BH₄⁸⁺ as an even chain of five: a lower bound from the local energy, built term by term

An electron moves around these fixed nuclei, with positions (x, y, z) in bohr:
  1: charge 5 at (0, 0, −0.022)
  2: charge 1 at (0, 0, 0.258)
  3: charge 1 at (0, 0, 0.538)
  4: charge 1 at (0, 0, 0.818)
  5: charge 1 at (0, 0, 1.098)
E is the ground-state energy. In atomic units, without the constant repulsion between the nuclei, H = −∇²/2 + V, where V is the sum over the nuclei of −(charge)/(distance from the nucleus). Write Δ for ∇².
A variational calculation with many Gaussians gives E ≈ −19.826 (computed). The task is to prove a lower bound without a basis set.

Terms that are alike share a coefficient, and are written as sums:
  Σ is over all the nuclei
  Σ_A is over nucleus 1
  Σ_B is over nucleus 2
  Σ_C is over nucleus 3
  Σ_D is over nucleus 4
  Σ_F is over nucleus 5
  Σ_K is over the pair (1, 2), 0.28 apart
  Σ_L is over the pair (2, 3), 0.28 apart
  Σ_M is over the pair (3, 4), 0.28 apart
  Σ_N is over the pair (4, 5), 0.28 apart
Inside a sum, a is the electron's distance from the first nucleus and b from the second. So |∇a| = 1 and Δa = 2/a, and c = ∇a·∇b is the cosine of the angle between the directions to the two nuclei. Also r² = x² + y² + z².

The local energy of φ = exp(−S) is
  W = Hφ/φ = V + ΔS/2 − |∇S|²/2.
For any state ψ, integration by parts gives ⟨ψ|H − W|ψ⟩ = ∫|∇ψ − ψ∇φ/φ|²/2 ≥ 0, so E ≥ inf W (Barta's inequality). Here S must be finite inside the region. It may have cusps, but no kink across a surface, which would add a delta function to W. W is concave in the coefficients of S, so optimizing them is a convex problem with one constraint for each configuration, and only a few constraints are active. Adding a multiple of f to S changes W at the rate Δf/2 − ∇S·∇f. It can raise the best bound by at most its coefficient times the sum of these rates, weighted by the active constraints' Lagrange multipliers. Limits are for ε → 0⁺. Where W diverges, the constraint is that its leading coefficient is not negative, and the rates are those of that coefficient. The rates use the printed coefficients. Multipliers and optimized values are only computed. The multipliers add up to 1, apart from those where W diverges, and negligible ones are left out. “Proved” means that W ≥ the bound was verified for all configurations by interval arithmetic on boxes, with 1/r as a coordinate far away, and with each pole bounded through its coefficient. Proved bounds are rounded down, and the gaps and their percentages come from the bounds and E as printed.

Start with S = α Σ_A(a) + β Σ_B(a) + γ Σ_C(a) + δ Σ_D(a) + η Σ_F(a), a product of orbitals on all the nuclei. W's poles at the nuclei must not be negative, so α ≥ 5, β ≥ 1, γ ≥ 1, δ ≥ 1 and η ≥ 1. But far away all the ∇a are parallel, so |∇S|² tends to at least 81, and the best bound is only −81/2. S needs each cusp only near its own nucleus.

Each new term comes from a scan of simple ones, with additive constants sized from the variational calculation. Every candidate in turn is added, with all the coefficients roughly optimized, and one is picked by how close its bound comes to the computed E, with a penalty for a long formula. The other candidates shown are sampled afterwards, favouring those that gain, but leaving out any that beat it or nearly tie. Pairs of the candidates shown are tried too, though some may be skipped. A pair is kept only if it looks clearly better than those tried that include the term picked and have no tiny coefficient. The search also tries dropping a term that it added earlier, or changing any additive constant in it. These tries are reported only when they are adopted.

Round 1. About 420 candidates are tried for a term ζf, including these:
  f = ln(5 Σ_A(exp(−4a)) + Σ_B(exp(−4a)) + Σ_C(exp(−4a)) + Σ_D(exp(−4a)) + Σ_F(exp(−4a))).
  f = Σ_K(ab/(a + b)), Δf = Σ_K(2a/(b(a + b)) + 2b/(a(a + b)) + 2c/(a + b) − 2a(2 + c)/(a + b)² − 2b(2 + c)/(a + b)² + 4ab(1 + c)/(a + b)³).
  f = Σ_L(1/(a² + b²)), Δf = Σ_L(−12/(a² + b²)² + 8a²/(a² + b²)³ + 8b²/(a² + b²)³ + 16abc/(a² + b²)³).
  f = ln(Σ(exp(−6a))), for which, with m for the sum, ∇m = Σ((−6 exp(−6a))∇a), Δm = Σ((36 − 12/a) exp(−6a)) and Δf = Δm/m − |∇m|²/m².
With all the coefficients optimized again:
  f | best ζ | bound
  ln(5 Σ_A(exp(−4a)) + Σ_B(exp(−4a)) + Σ_C(exp(−4a)) + Σ_D(exp(−4a)) + Σ_F(exp(−4a))) | −0.69 | −20.3
  Σ_K(ab/(a + b)) | 2.6 | −28.8
  Σ_L(1/(a² + b²)) | no gain (meaning under about 1% of what is left to gain)
  ln(Σ(exp(−6a))) | −0.28 | −20.7
Keep ln(5 Σ_A(exp(−4a)) + Σ_B(exp(−4a)) + Σ_C(exp(−4a)) + Σ_D(exp(−4a)) + Σ_F(exp(−4a))), so that S = α Σ_A(a) + β Σ_B(a) + γ Σ_C(a) + δ Σ_D(a) + η Σ_F(a) + ζ ln(5 Σ_A(exp(−4a)) + Σ_B(exp(−4a)) + Σ_C(exp(−4a)) + Σ_D(exp(−4a)) + Σ_F(exp(−4a))).
With ζ = −0.7, η = −0.7, δ = 0.9, γ = 0.1, β = 0.11 and α = 2.53, E ≥ −20.29 is proved, which leaves a gap of 0.46 to the computed E.
At the optimum, the active constraints are:
  (1) (0.235, 0, 0.143), 0.26 from nucleus 2: multiplier 0.708
  (2) (0, 0, −0.13), 0.11 from nucleus 1: multiplier 0.27
  (3) (0, 0, 0.29), 0.032 from nucleus 2: multiplier 0.02
  (4) (0, 0, 0.98), 0.12 from nucleus 5: multiplier 0.002

Round 2. About 360 candidates are tried for a term κf, including these:
  f = Σ_C(ln(0.02 + a²)), Δf = Σ_C(6/(0.02 + a²) − 4a²/(0.02 + a²)²).
  f = Σ_N(1/(0.05 + ab)), Δf = Σ_N(−2a/(b(0.05 + ab)²) − 2b/(a(0.05 + ab)²) − 2c/(0.05 + ab)² + 2a²/(0.05 + ab)³ + 2b²/(0.05 + ab)³ + 4abc/(0.05 + ab)³).
  f = ln(Σ(exp(−5a))), for which, with m for the sum, ∇m = Σ((−5 exp(−5a))∇a), Δm = Σ((25 − 10/a) exp(−5a)) and Δf = Δm/m − |∇m|²/m².
  f = ln(Σ_A(exp(−10a)) + Σ_B(exp(−10a)) + Σ_C(exp(−10a)) + Σ_D(exp(−10a)) + 0.03 Σ_F(exp(−10a))).
  f = Σ_K(b/(1 + a)), Δf = Σ_K(2/(b(1 + a)) − 2b/(a(1 + a)²) − 2c/(1 + a)² + 2b/(1 + a)³).
  f = Σ_N(1/(0.2 + ab)), Δf = Σ_N(−2a/(b(0.2 + ab)²) − 2b/(a(0.2 + ab)²) − 2c/(0.2 + ab)² + 2a²/(0.2 + ab)³ + 2b²/(0.2 + ab)³ + 4abc/(0.2 + ab)³).
One more from the sample is left out, because its weighted sum of rates is unreliable.
With all the coefficients optimized again:
  f | rates at (1), (2), (3), (4) | weighted sum | best κ | bound
  Σ_C(ln(0.02 + a²)) | 2.1, −14, 43, −14 | −1.5 | −0.15 | −20.10
  Σ_N(1/(0.05 + ab)) | −0.053, 9.0, −22, −270 | 1.4 | no gain
  ln(Σ(exp(−5a))) | 4.4, −9.0, −80, −21 | −0.96 | −0.094 | −20.23
  ln(Σ_A(exp(−10a)) + Σ_B(exp(−10a)) + Σ_C(exp(−10a)) + Σ_D(exp(−10a)) + 0.03 Σ_F(exp(−10a))) | 16.3, −31.1, −219, −8.80 | −1.3 | −0.015 | −20.27
  Σ_K(b/(1 + a)) | 0.46, −4.5, 20, −1.2 | −0.49 | −0.67 | −19.96
  Σ_N(1/(0.2 + ab)) | −0.82, 6.9, −15, −27 | 0.93 | 0.082 | −20.21
Keep Σ_K(b/(1 + a)), so that S = α Σ_A(a) + β Σ_B(a) + γ Σ_C(a) + δ Σ_D(a) + η Σ_F(a) + ζ ln(5 Σ_A(exp(−4a)) + Σ_B(exp(−4a)) + Σ_C(exp(−4a)) + Σ_D(exp(−4a)) + Σ_F(exp(−4a))) + κ Σ_K(b/(1 + a)).
With κ = −0.67, ζ = −0.57, η = −0.08, δ = 0.22, γ = 0.07, β = 0.848 and α = 2.786, E ≥ −19.966 is proved, which leaves a gap of 0.14.
At the optimum, the active constraints are:
  (1) (0.38, 0, 0.26), 0.38 from nucleus 2: multiplier 0.4
  (2) (0, 0, −0.16), 0.14 from nucleus 1: multiplier 0.31
  (3) (0.08, 0, 0.1), 0.15 from nucleus 1: multiplier 0.27
  (4) (0, 0, 0.59), 0.052 from nucleus 3: multiplier 0.02

Round 3. About 360 candidates are tried for a term νf, including these:
  f = Σ_K(ab/(a + b)).
  f = 1/(0.05 + r²), Δf = 8r²/(0.05 + r²)³ − 6/(0.05 + r²)².
  f = ln(Σ_A(exp(−5a)) + Σ_B(exp(−5a)) + Σ_C(exp(−5a)) + Σ_D(exp(−5a)) + 30 Σ_F(exp(−5a))).
  f = Σ_K(1/(a² + b²)), Δf = Σ_K(−12/(a² + b²)² + 8a²/(a² + b²)³ + 8b²/(a² + b²)³ + 16abc/(a² + b²)³).
  f = 1/(0.2 + r²), Δf = 8r²/(0.2 + r²)³ − 6/(0.2 + r²)².
With all the coefficients optimized again:
  f | rates at (1), (2), (3), (4) | weighted sum | best ν | bound
  Σ_K(ab/(a + b)) | −1.4, 0.18, −0.066, −0.98 | −0.54 | −0.094 | −19.920
  1/(0.05 + r²) | 72, 34, −210, 35 | −17 | −0.00056 | −19.957
  ln(Σ_A(exp(−5a)) + Σ_B(exp(−5a)) + Σ_C(exp(−5a)) + Σ_D(exp(−5a)) + 30 Σ_F(exp(−5a))) | 6.8, 0.76, −13, −29 | −1.1 | −0.018 | −19.950
  Σ_K(1/(a² + b²)) | 70, 180, −1200, 41 | −240 | −0.000097 | −19.956
  1/(0.2 + r²) | 22, −14, −35, 15 | −4.7 | −0.0061 | −19.945
Keep Σ_K(ab/(a + b)), so that S = α Σ_A(a) + β Σ_B(a) + γ Σ_C(a) + δ Σ_D(a) + η Σ_F(a) + ζ ln(5 Σ_A(exp(−4a)) + Σ_B(exp(−4a)) + Σ_C(exp(−4a)) + Σ_D(exp(−4a)) + Σ_F(exp(−4a))) + κ Σ_K(b/(1 + a)) + ν Σ_K(ab/(a + b)).
With ν = −0.095, κ = −0.78, ζ = −0.595, η = 0.1, δ = 0.02, γ = 0.07, β = 0.967 and α = 2.705, E ≥ −19.924 is proved, which leaves a gap of 0.098.
At the optimum, the active constraints are:
  (1) (0.43, 0, 0.23), 0.43 from nucleus 2: multiplier 0.35
  (2) (0.11, 0, 0.1), 0.16 from nucleus 1: multiplier 0.32
  (3) (0, 0, −0.19), 0.17 from nucleus 1: multiplier 0.28
  (4) (0, 0, 0.34), 0.082 from nucleus 2: multiplier 0.03
  (5) (0, 0, 0.61), 0.072 from nucleus 3: multiplier 0.02
  (6) (ε, 0, −0.022), on nucleus 1: εW → α − 3.65ζ − 0.28κ + ν − 5 (to three digits), multiplier 0.64

Round 4. About 320 candidates are tried for a term τf, including these:
  f = Σ_N(1/(a² + b²)), Δf = Σ_N(−12/(a² + b²)² + 8a²/(a² + b²)³ + 8b²/(a² + b²)³ + 16abc/(a² + b²)³).
  f = Σ_K((a − b)⁴), Δf = Σ_K(8(a − b)³/a − 8(a − b)³/b + 24(1 − c)(a − b)²).
  f = ln(2 Σ_A(exp(−10a)) + Σ_B(exp(−10a)) + Σ_C(exp(−10a)) + Σ_D(exp(−10a)) + Σ_F(exp(−10a))).
  f = Σ_N(b/(0.1 + a)), Δf = Σ_N(2/(b(0.1 + a)) − 2b/(a(0.1 + a)²) − 2c/(0.1 + a)² + 2b/(0.1 + a)³).
  f = Σ_L(a/(0.1 + b)), Δf = Σ_L(2/(a(0.1 + b)) − 2a/(b(0.1 + b)²) − 2c/(0.1 + b)² + 2a/(0.1 + b)³).
  f = Σ_M(ln(a + b)), Δf = Σ_M(2/(a(a + b)) + 2/(b(a + b)) − 2(1 + c)/(a + b)²).
  f = z²/√(0.02 + r²), Δf = −7z²/((0.02 + r²)√(0.02 + r²)) + 3r²z²/((0.02 + r²)²√(0.02 + r²)) + 2/√(0.02 + r²).
With all the coefficients optimized again:
  f | rates at (1), (2), (3), (4), (5), (6) | weighted sum | best τ | bound
  Σ_N(1/(a² + b²)) | 2.5, −2.4, 4.0, −13, −62, 0 | −0.40 | no gain
  Σ_K((a − b)⁴) | 0.0086, 0.012, −0.33, −0.83, −0.11, −0.088 | −0.17 | −0.22 | −19.902
  ln(2 Σ_A(exp(−10a)) + Σ_B(exp(−10a)) + Σ_C(exp(−10a)) + Σ_D(exp(−10a)) + Σ_F(exp(−10a))) | 34, −1.9, −0.61, −40, −57, −9.7 | 2.6 | 0.0071 | −19.907
  Σ_N(b/(0.1 + a)) | 0.97, −0.84, 0.64, −3.7, −20, 0 | −0.26 | −0.025 | −19.918
  Σ_L(a/(0.1 + b)) | −3.2, 5.2, −2.1, 33, −88, 0 | −0.81 | no gain
  Σ_M(ln(a + b)) | −2.3, 4.8, −6.0, 18, 67, 0 | 0.93 | 0.018 | −19.916
  z²/√(0.02 + r²) | 0.60, −0.055, −8.9, −6.7, −5.8, 0 | −2.6 | −0.0089 | −19.905
Keep Σ_K((a − b)⁴), so that S = α Σ_A(a) + β Σ_B(a) + γ Σ_C(a) + δ Σ_D(a) + η Σ_F(a) + ζ ln(5 Σ_A(exp(−4a)) + Σ_B(exp(−4a)) + Σ_C(exp(−4a)) + Σ_D(exp(−4a)) + Σ_F(exp(−4a))) + κ Σ_K(b/(1 + a)) + ν Σ_K(ab/(a + b)) + τ Σ_K((a − b)⁴).
With τ = −0.2, ν = −0.1, κ = −0.75, ζ = −0.584, η = 0.09, δ = 0.03, γ = 0.095, β = 0.925 and α = 2.754, E ≥ −19.905 is proved, which leaves a gap of 0.079.

So far, S = 2.754 Σ_A(a) + 0.925 Σ_B(a) + 0.095 Σ_C(a) + 0.03 Σ_D(a) + 0.09 Σ_F(a) − 0.584 ln(5 Σ_A(exp(−4a)) + Σ_B(exp(−4a)) + Σ_C(exp(−4a)) + Σ_D(exp(−4a)) + Σ_F(exp(−4a))) − 0.75 Σ_K(b/(1 + a)) − 0.1 Σ_K(ab/(a + b)) − 0.2 Σ_K((a − b)⁴)
gives E ≥ −19.905. The gap is 0.40% of the binding energy, −E.

The search went further. Those steps are left out, as each gained little or was not proved, but they did lead to a better bound. The best one proved is E ≥ −19.898, which leaves a gap of 0.072, and comes from
  S = 2.6832 Σ_A(a) + 0.913 Σ_B(a) + 0.077 Σ_C(a) + 0.025 Σ_D(a) + 0.1 Σ_F(a) − 0.622 ln(5 Σ_A(exp(−4a)) + Σ_B(exp(−4a)) + Σ_C(exp(−4a)) + Σ_D(exp(−4a)) + Σ_F(exp(−4a))) − 0.74 Σ_K(b/(1 + a)) − 0.12 Σ_K(ab/(a + b)) − 0.15 Σ_K((a − b)⁴) + 0.005 ln(Σ_A(exp(−10a)) + 0.2 Σ_B(exp(−10a)) + Σ_C(exp(−10a)) + Σ_D(exp(−10a)) + Σ_F(exp(−10a))).